13 repelling beads joined by 18 springs

Classical beads a to m move in three dimensions. Each of the springs ab, am, bc, bk, bl, cd, ci, de, di, ef, el, em, fg, gh, hi, hj, hl, jk has the energy r²/2, and each of the 78 pairs of beads adds 1/r³, r being their distance. Springs can cross. Enclose the lowest energy E₀.

Bounds are rounded outwards (lower ones down, upper ones up), the best c down, and energies in other dimensions up. Gaps come from the printed bounds.

For any w > 0, 1/r³ ≥ m(w) − wr²/2 with m = (5/2)(w/3)^(3/5), and equality at w = 3/r⁵. Giving each pair a weight w leaves Σ m(w) plus a quadratic form in the positions, with the matrix Ω = L − L(w), where L is the springs' graph Laplacian and L(w) that of the weights. So Ω ⪰ 0 proves E₀ ≥ Σ m(w).

Equal weights. The degrees are 2, 4, 3, 3, 4, 2, 2, 4, 3, 2, 2, 3, 2, and det(λ − L) = λ(λ − 1)(λ − 3)(λ² − 8λ + 13)(λ⁴ − 12λ³ + 48λ² − 73λ + 33)². Its lowest nonzero root, 0.77663, must cover the eigenvalue 13w of L(w), so w = 0.05974 (rounded down) and E₀ ≥ 18.60.

Paths. There are 18, 33, 24, 3 pairs at graph distances D = 1, 2, 3, 4. Try w = c/D⁵. By Cauchy–Schwarz a pair's r² is at most D times the sum of r² along a shortest path, so it loads each spring there by c/D⁴, shared equally among such paths. The loads, divided by c, are
bl el hl: 1 + 5/16 + 4/81 + 1/256 = 1.3658
bc de hi: 1 + 5/16 + 4/81 = 1.3619
ab bk ef em gh hj: 1 + 4/16 + 5/81 + 1/256 = 1.3156
am fg jk: 1 + 2/16 + 3/81 + 1/256 = 1.1659
cd ci di: 1 + 2/16 + 3/81 = 1.162
Loads up to 1 keep Ω ⪰ 0, so c ≈ 0.7322. The unrounded c gives m ≈ 1.0726, 0.1341, 0.0397, 0.0168 and E₀ ≥ 24.73. Testing Ω directly allows c = 0.83, for 26.66.

Free weights. E is convex in the Gram matrix of the beads, so its minimum in 12 dimensions is easy to find, and its unrounded distances give the best w, here rounded down.
pairs | D | r | w | m
ab bk ef em gh hj | 1 | 1.382 | 0.596 | 0.94801
am fg jk | 1 | 1.330 | 0.72 | 1.06186
bc de hi | 1 | 1.412 | 0.534 | 0.88755
bl el hl | 1 | 1.380 | 0.599 | 0.95087
cd ci di | 1 | 1.305 | 0.793 | 1.12520
ac ck df dm gi ij | 2 | 2.268 | 0.0499 | 0.21406
ae bj bm eg fh hk | 2 | 2.203 | 0.0577 | 0.23355
ak fm gj | 2 | 2.614 | 0.0245 | 0.13969
al fl gl jl kl lm | 2 | 2.012 | 0.091 | 0.30697
bd bi ce ch dh ei | 2 | 2.210 | 0.0568 | 0.23135
be bh eh | 2 | 2.215 | 0.0562 | 0.22988
cl dl il | 2 | 1.977 | 0.0992 | 0.32328
ad cj cm dg fi ik | 3 | 2.623 | 0.0241 | 0.13832
af aj fj gk gm km | 3 | 3.475 | 0.00591 | 0.05951
ah bf bg ej ek hm | 3 | 3.263 | 0.00811 | 0.07196
ai cf cg dj dk im | 3 | 3.208 | 0.00883 | 0.07573
ag fk jm | 4 | 3.944 | 0.00314 | 0.04072
Ω has the diagonal 0.405, 1.317, 0.502, 0.502, 1.317, 0.405, 0.405, 1.317, 0.502, 0.405, 0.405, 0.359, 0.405, and exact elimination finds only the positive pivots 0.405, 0.914, 0.306, 0.395, 0.810, 0.244, 0.139, 0.404, 0.002, 0.02, 0.003, 0.002. So E₀ ≥ 27.953. Weights of 14 digits (0.02 s) give 27.967421, and with the best of 150 descents in 3D,
27.967421 ≤ E₀ ≤ 27.967422.

Relative to the upper bound, the gap is 33% with equal weights, 12% with paths, 4.7% with the best c and under 0.0001% with free weights. The relaxed optimum spans 3 dimensions (numerically), with Σx² = 15.4, 15.4, 6.16 along its principal axes. The best energies found in 1D (82.2872) and in 2D (32.7452) obey the same bound.